Rotating before bounding: the Majorana–Hubbard model on a graph of six sites and six bonds

The γᵢ are Hermitian, with γᵢγⱼ + γⱼγᵢ = 2δᵢⱼ, and act on 8 states, of both fermion parities. A string is a Hermitian product such as iγ₁γ₂, and squares to 1. Enclose the lowest eigenvalue E₀ of
  (a) H = iγ₁γ₂ + iγ₁γ₃ + iγ₂γ₄ + iγ₃γ₅ + iγ₄γ₅ + 2iγ₄γ₆ − 2γ₁γ₂γ₃γ₅ + 2γ₁γ₂γ₄γ₅ + 2γ₁γ₂γ₄γ₆
  (b) H = −2iγ₁γ₂ − 2iγ₁γ₃ − 2iγ₂γ₄ − 2iγ₃γ₅ − 2iγ₄γ₅ − 2iγ₄γ₆ + γ₁γ₂γ₃γ₅

Bounds, including intermediate ones, are rounded outwards (lower ones down, upper ones up). Percentages come from the rounded numbers as printed.

(a) A sum Σ aP of mutually anticommuting strings squares to Σ a², so it is at least −√(Σ a²). Splitting the terms into such groups,
  iγ₁γ₃ + 2γ₁γ₂γ₄γ₅ + 2γ₁γ₂γ₄γ₆ ≥ −√(1 + 4 + 4) = −3
  iγ₂γ₄ − 2γ₁γ₂γ₃γ₅ + iγ₄γ₅ ≥ −√(1 + 4 + 1) = −√6
  iγ₁γ₂ + iγ₃γ₅ + 2iγ₄γ₆ ≥ −4 (term by term)
and E₀ ≥ −7 − √6 ≥ −9.4495.

A unitary U = exp(iθG/2) keeps the spectrum but changes this bound, so G and θ can be chosen to improve it. A string P that anticommutes with G becomes U†PU = cP + i·sPG, where c = cos θ and s = sin θ. G = γ₁γ₂γ₃γ₄ with c = 0.6, s = 0.8 sends
  iγ₃γ₅ → (3i/5)γ₃γ₅ − 0.8γ₁γ₂γ₄γ₅, iγ₄γ₅ → (3i/5)γ₄γ₅ + 0.8γ₁γ₂γ₃γ₅, 2iγ₄γ₆ → (6i/5)γ₄γ₆ + 1.6γ₁γ₂γ₃γ₆, −2γ₁γ₂γ₃γ₅ → −1.2γ₁γ₂γ₃γ₅ + (8i/5)γ₄γ₅, 2γ₁γ₂γ₄γ₅ → 1.2γ₁γ₂γ₄γ₅ + (8i/5)γ₃γ₅, 2γ₁γ₂γ₄γ₆ → 1.2γ₁γ₂γ₄γ₆ + (8i/5)γ₃γ₆
and gives H′ = iγ₁γ₂ + iγ₁γ₃ + iγ₂γ₄ + (11i/5)γ₃γ₅ + 0.4γ₁γ₂γ₄γ₅ + (11i/5)γ₄γ₅ − 0.4γ₁γ₂γ₃γ₅ + (6i/5)γ₄γ₆ + 1.6γ₁γ₂γ₃γ₆ + 1.2γ₁γ₂γ₄γ₆ + (8i/5)γ₃γ₆.
G = iγ₃γ₄ with c = 0.6, s = −0.8 sends
  iγ₁γ₃ → (3i/5)γ₁γ₃ + (4i/5)γ₁γ₄, iγ₂γ₄ → (3i/5)γ₂γ₄ − (4i/5)γ₂γ₃, (11i/5)γ₃γ₅ → (33i/25)γ₃γ₅ + (44i/25)γ₄γ₅, 0.4γ₁γ₂γ₄γ₅ → 0.24γ₁γ₂γ₄γ₅ − 0.32γ₁γ₂γ₃γ₅, (11i/5)γ₄γ₅ → (33i/25)γ₄γ₅ − (44i/25)γ₃γ₅, −0.4γ₁γ₂γ₃γ₅ → −0.24γ₁γ₂γ₃γ₅ − 0.32γ₁γ₂γ₄γ₅, (6i/5)γ₄γ₆ → (18i/25)γ₄γ₆ − (24i/25)γ₃γ₆, 1.6γ₁γ₂γ₃γ₆ → 0.96γ₁γ₂γ₃γ₆ + 1.28γ₁γ₂γ₄γ₆, 1.2γ₁γ₂γ₄γ₆ → 0.72γ₁γ₂γ₄γ₆ − 0.96γ₁γ₂γ₃γ₆, (8i/5)γ₃γ₆ → (24i/25)γ₃γ₆ + (32i/25)γ₄γ₆
and gives H″ = iγ₁γ₂ + (3i/5)γ₁γ₃ + (4i/5)γ₁γ₄ + (3i/5)γ₂γ₄ − (4i/5)γ₂γ₃ − (11i/25)γ₃γ₅ + (77i/25)γ₄γ₅ − 0.08γ₁γ₂γ₄γ₅ − 0.56γ₁γ₂γ₃γ₅ + 2iγ₄γ₆ + 2γ₁γ₂γ₄γ₆.

Grouping again,
  iγ₁γ₂ ≥ −1
  (3i/5)γ₁γ₃ − (4i/5)γ₂γ₃ − 0.08γ₁γ₂γ₄γ₅ + 2γ₁γ₂γ₄γ₆ ≥ −2.238
  (4i/5)γ₁γ₄ + (3i/5)γ₂γ₄ + (77i/25)γ₄γ₅ + 2iγ₄γ₆ ≥ −3.807
  −(11i/25)γ₃γ₅ ≥ −0.44
  −0.56γ₁γ₂γ₃γ₅ ≥ −0.56
so E₀ ≥ −8.045.

For an upper bound, use the original H and start from the state with iγ₁γ₂ = iγ₄γ₆ = −1, iγ₃γ₅ = 1. Apply U in turn for
  G = iγ₃γ₄, c₁ = 15/17, s₁ = −8/17
  G = γ₂γ₃γ₄γ₆, c₂ = 12/13, s₂ = 5/13
Only products of the fixed strings have nonzero means in the starting state, so ⟨iγ₁γ₂⟩ = −c₂ = −12/13, ⟨iγ₁γ₃⟩ = −c₁s₂ = −75/221, ⟨iγ₂γ₄⟩ = 0, ⟨iγ₃γ₅⟩ = c₁c₂ = 180/221, ⟨iγ₄γ₅⟩ = s₁c₂ = −96/221, ⟨iγ₄γ₆⟩ = −c₁ = −15/17, ⟨γ₁γ₂γ₃γ₅⟩ = c₁ = 15/17, ⟨γ₁γ₂γ₄γ₅⟩ = s₁ = −8/17, ⟨γ₁γ₂γ₄γ₆⟩ = −c₁c₂ = −180/221. This gives ⟨H⟩ = −12/13 − 75/221 + 180/221 − 96/221 + 2·(−15/17) − 2·(15/17) + 2·(−8/17) + 2·(−180/221) = −1543/221 ≤ −6.9819.

Hence −8.045 ≤ E₀ ≤ −6.9819, a gap of 15% of the trial energy's depth below the spectrum's mean (at 0). Numerically (uncertified) E₀ ≈ −7.1281, so the lower bound has 86% of the slack.

(b) Grouping the terms,
  −2iγ₁γ₃ − 2iγ₃γ₅ ≥ −√(4 + 4) = −2√2
  −2iγ₂γ₄ − 2iγ₄γ₅ − 2iγ₄γ₆ ≥ −√(4 + 4 + 4) = −2√3
  −2iγ₁γ₂ + γ₁γ₂γ₃γ₅ ≥ −3 (term by term)
and E₀ ≥ −3 − 2√2 − 2√3 ≥ −9.2926.

G = iγ₁γ₄ with c = 0.6, s = −0.8 sends
  −2iγ₁γ₂ → −(6i/5)γ₁γ₂ + (8i/5)γ₂γ₄, −2iγ₁γ₃ → −(6i/5)γ₁γ₃ + (8i/5)γ₃γ₄, −2iγ₂γ₄ → −(6i/5)γ₂γ₄ − (8i/5)γ₁γ₂, −2iγ₄γ₅ → −(6i/5)γ₄γ₅ + (8i/5)γ₁γ₅, −2iγ₄γ₆ → −(6i/5)γ₄γ₆ + (8i/5)γ₁γ₆, γ₁γ₂γ₃γ₅ → 0.6γ₁γ₂γ₃γ₅ + 0.8γ₂γ₃γ₄γ₅
and gives H′ = −(14i/5)γ₁γ₂ + (2i/5)γ₂γ₄ − (6i/5)γ₁γ₃ + (8i/5)γ₃γ₄ − 2iγ₃γ₅ − (6i/5)γ₄γ₅ + (8i/5)γ₁γ₅ − (6i/5)γ₄γ₆ + (8i/5)γ₁γ₆ + 0.6γ₁γ₂γ₃γ₅ + 0.8γ₂γ₃γ₄γ₅.
G = iγ₄γ₅ with c = 0.6, s = −0.8 sends
  (2i/5)γ₂γ₄ → (6i/25)γ₂γ₄ + (8i/25)γ₂γ₅, (8i/5)γ₃γ₄ → (24i/25)γ₃γ₄ + (32i/25)γ₃γ₅, −2iγ₃γ₅ → −(6i/5)γ₃γ₅ + (8i/5)γ₃γ₄, (8i/5)γ₁γ₅ → (24i/25)γ₁γ₅ − (32i/25)γ₁γ₄, −(6i/5)γ₄γ₆ → −(18i/25)γ₄γ₆ − (24i/25)γ₅γ₆, 0.6γ₁γ₂γ₃γ₅ → 0.36γ₁γ₂γ₃γ₅ − 0.48γ₁γ₂γ₃γ₄
and gives H″ = −(14i/5)γ₁γ₂ + (6i/25)γ₂γ₄ + (8i/25)γ₂γ₅ − (6i/5)γ₁γ₃ + (64i/25)γ₃γ₄ + (2i/25)γ₃γ₅ − (6i/5)γ₄γ₅ + (24i/25)γ₁γ₅ − (32i/25)γ₁γ₄ − (18i/25)γ₄γ₆ − (24i/25)γ₅γ₆ + (8i/5)γ₁γ₆ + 0.36γ₁γ₂γ₃γ₅ − 0.48γ₁γ₂γ₃γ₄ + 0.8γ₂γ₃γ₄γ₅.

Grouping again,
  −(14i/5)γ₁γ₂ − (6i/5)γ₁γ₃ − (32i/25)γ₁γ₄ + (24i/25)γ₁γ₅ + (8i/5)γ₁γ₆ ≥ −3.795
  (6i/25)γ₂γ₄ + (64i/25)γ₃γ₄ − (6i/5)γ₄γ₅ − (18i/25)γ₄γ₆ ≥ −2.928
  −0.48γ₁γ₂γ₃γ₄ + (8i/25)γ₂γ₅ + (2i/25)γ₃γ₅ ≥ −0.583
  0.36γ₁γ₂γ₃γ₅ + 0.8γ₂γ₃γ₄γ₅ − (24i/25)γ₅γ₆ ≥ −1.301
so E₀ ≥ −8.607.

For an upper bound, use the original H and start from the state with iγ₁γ₂ = iγ₃γ₅ = iγ₄γ₆ = 1. Apply U in turn for
  G = iγ₁γ₅, c₁ = 15/17, s₁ = 8/17
  G = iγ₅γ₆, c₂ = 12/13, s₂ = −5/13
  G = iγ₂γ₆, c₃ = 12/13, s₃ = 5/13
Then ⟨iγ₁γ₂⟩ = c₁c₃ = 180/221, ⟨iγ₁γ₃⟩ = s₁ = 8/17, ⟨iγ₂γ₄⟩ = c₂s₃ = 60/169, ⟨iγ₃γ₅⟩ = c₁c₂ = 180/221, ⟨iγ₄γ₅⟩ = −s₂ = 5/13, ⟨iγ₄γ₆⟩ = c₂c₃ = 144/169, ⟨γ₁γ₂γ₃γ₅⟩ = −c₂c₃ = −144/169. This gives ⟨H⟩ = −2·(180/221) − 2·(8/17) − 2·(60/169) − 2·(180/221) − 2·(5/13) − 2·(144/169) − 144/169 ≤ −8.2345.

Hence −8.607 ≤ E₀ ≤ −8.2345, a gap of 4.5% of the trial energy's depth below the spectrum's mean (at 0). Numerically E₀ ≈ −8.2651, so the lower bound has 92% of the slack.